Quantum Max Cut on a graph with 14 vertices and 27 edges

On 14 qubits, hᵢⱼ = (1 − SWAPᵢⱼ)/2 projects on a singlet. Bound the top eigenvalue λ of Σ hᵢⱼ over the 27 edges 1–2, 1–6, 1–12, 2–3, 2–9, 2–13, 3–4, 3–13, 4–5, 4–7, 4–12, 5–6, 5–9, 6–7, 6–9, 6–11, 7–8, 7–14, 8–9, 8–10, 9–10, 10–11, 10–13, 11–12, 12–13, 12–14, 13–14.

Bounds are rounded outwards (lower ones down, upper ones up). Percentages come from the printed bounds, and the share of λ that the matching achieves is rounded down.

Any state's score bounds λ from below. A maximum cut, {1,4,8,9,11,13,14} | {2,3,5,6,7,10,12}, misses 2–3, 5–6, 6–7, 8–9, 13–14, and scores 22/2 as a product state. Singlets on the matching 1–2, 3–13, 4–5, 6–11, 7–8, 9–10, 12–14 leave 1/4 on the other edges, and score 7 + 20/4 = 12.

From above, a star of d edges has Σh ≤ (d+1)/2, so the positive parts of 2⟨h⟩ − 1 form a fractional matching. Its dual, yᵢ + yⱼ ≥ 1 with y = 1/2 on every vertex, gives λ ≤ (27 + 7)/2 = 17.

Squares of Hermitian operators are nonnegative, and expand by h² = h and {hᵢⱼ, hᵢₖ} = (hᵢⱼ + hᵢₖ − hⱼₖ)/2. Images are under (1 11)(2 10)(3 8)(4 7)(5 14)(6 12)(9 13).
  (2 − (h₁,₂ + h₁,₆ + h₁,₁₂))² = 4 − 2(h₁,₂ + h₁,₆ + h₁,₁₂) − 0.5(h₂,₆ + h₂,₁₂ + h₆,₁₂), weight 87, 2 images
  (5 − 2(h₁,₂ + h₂,₃) − 3h₂,₉ − h₂,₁₃)² = 25 − 10(h₁,₂ + h₂,₃) − 13.5h₂,₉ − 5.5h₂,₁₃ − 2h₁,₃ − 3(h₁,₉ + h₃,₉) − (h₁,₁₃ + h₃,₁₃) − 1.5h₉,₁₃, weight 11, 2 images
  (5 − 2(h₃,₄ + h₄,₅ + h₄,₇ + h₄,₁₂))² = 25 − 10(h₃,₄ + h₄,₅ + h₄,₇ + h₄,₁₂) − 2(h₃,₅ + h₃,₇ + h₃,₁₂ + h₅,₇ + h₅,₁₂ + h₇,₁₂), weight 5, 2 images
  (6 − 3(h₃,₄ + h₄,₅) − h₄,₇ − 2h₄,₁₂)² = 36 − 18(h₃,₄ + h₄,₅) − 7h₄,₇ − 13h₄,₁₂ − 4.5h₃,₅ − 1.5(h₃,₇ + h₅,₇) − 3(h₃,₁₂ + h₅,₁₂) − h₇,₁₂, weight 13, 2 images
  (5 − 2(h₁,₆ + h₅,₆ + h₆,₁₁) − (h₆,₇ + h₆,₉))² = 25 − 10(h₁,₆ + h₅,₆ + h₆,₁₁) − 5.5(h₆,₇ + h₆,₉) − 2(h₁,₅ + h₁,₁₁ + h₅,₁₁) − (h₁,₇ + h₁,₉ + h₅,₇ + h₅,₉ + h₇,₁₁ + h₉,₁₁) − 0.5h₇,₉, weight 11, 2 images
  (10 − 5h₂,₉ − 4(h₅,₉ + h₈,₉) − 2(h₆,₉ + h₉,₁₀))² = 100 − 45h₂,₉ − 38(h₅,₉ + h₈,₉) − 21(h₆,₉ + h₉,₁₀) − 10(h₂,₅ + h₂,₈) − 5(h₂,₆ + h₂,₁₀) − 4(h₅,₆ + h₅,₁₀ + h₆,₈ + h₈,₁₀) − 8h₅,₈ − 2h₆,₁₀, weight 3, 2 images
  (3 − 2(h₂,₃ + h₂,₁₃ + h₃,₁₃))² = 9 − 6(h₂,₃ + h₂,₁₃ + h₃,₁₃), weight 27, 2 images
  (3 − 2(h₅,₆ + h₅,₉ + h₆,₉))² = 9 − 6(h₅,₆ + h₅,₉ + h₆,₉), weight 27, 2 images
The weighted sum is ≥ 0, with constant 2×87×4 + 2×11×25 + 2×5×25 + 2×13×36 + 2×11×25 + 2×3×100 + 2×27×9 + 2×27×9 = 4554. Dropping non-edges, each coefficient of −h should reach 284:
  1–2, 10–11: 87×2 + 11×10 = 284
  1–6, 11–12: 87×2 + 11×10 = 284
  1–12, 6–11: 87×2 + 11×10 = 284
  2–3, 8–10: 11×10 + 3×4 + 27×6 = 284
  2–9, 10–13: 11×13.5 + 3×45 = 283.5, short by 0.5 each
  2–13, 9–10: 11×5.5 + 3×21 + 27×6 = 285.5
  3–4, 7–8: 5×10 + 13×18 = 284
  3–13, 8–9: 11×1 + 3×38 + 27×6 = 287
  4–5, 7–14: 5×10 + 13×18 = 284
  4–7: 2×5×10 + 2×13×7 = 282, short by 2
  4–12, 6–7: 5×10 + 13×13 + 11×5.5 = 279.5, short by 4.5 each
  5–6, 12–14: 11×10 + 3×4 + 27×6 = 284
  5–9, 13–14: 11×1 + 3×38 + 27×6 = 287
  6–9, 12–13: 11×5.5 + 3×21 + 27×6 = 285.5
Since h ≤ 1, λ ≤ (4554 + 12)/284 < 16.0775.

Diagonalization certifies 14.2923 ≤ λ ≤ 14.2924. Measured from the lower end, the stars are 19% off and these squares 12%. At level k of a hierarchy, a semidefinite program finds the best sum of squares of degree-k polynomials in Paulis or swaps:
  Pauli level 1 (49 moments): λ ≤ 21.0065, 47% off
  swap level 1 (1582 moments, 1 s): λ ≤ 14.8624, 4.0% off
  Pauli level 2 (1582 moments, 3 s): λ ≤ 14.5950, 2.1% off

Uncertified ⟨h⟩ at swap level 1 (in brackets, the top eigenstate), for one edge of each symmetry class: 0.68 (0.67) on 1–2, 0.62 (0.63) on 1–6, 0.59 (0.53) on 1–12, 0.48 (0.34) on 2–3, 0.60 (0.65) on 2–9, 0.42 (0.52) on 2–13, 0.66 (0.67) on 3–4, 0.56 (0.46) on 3–13, 0.68 (0.72) on 4–5, 0.47 (0.49) on 4–7, 0.47 (0.46) on 4–12, 0.49 (0.39) on 5–6, 0.51 (0.26) on 5–9, 0.44 (0.61) on 6–9.

By the printed squares alone, the matching achieves 12/16.0775 ≥ 74.6% of λ.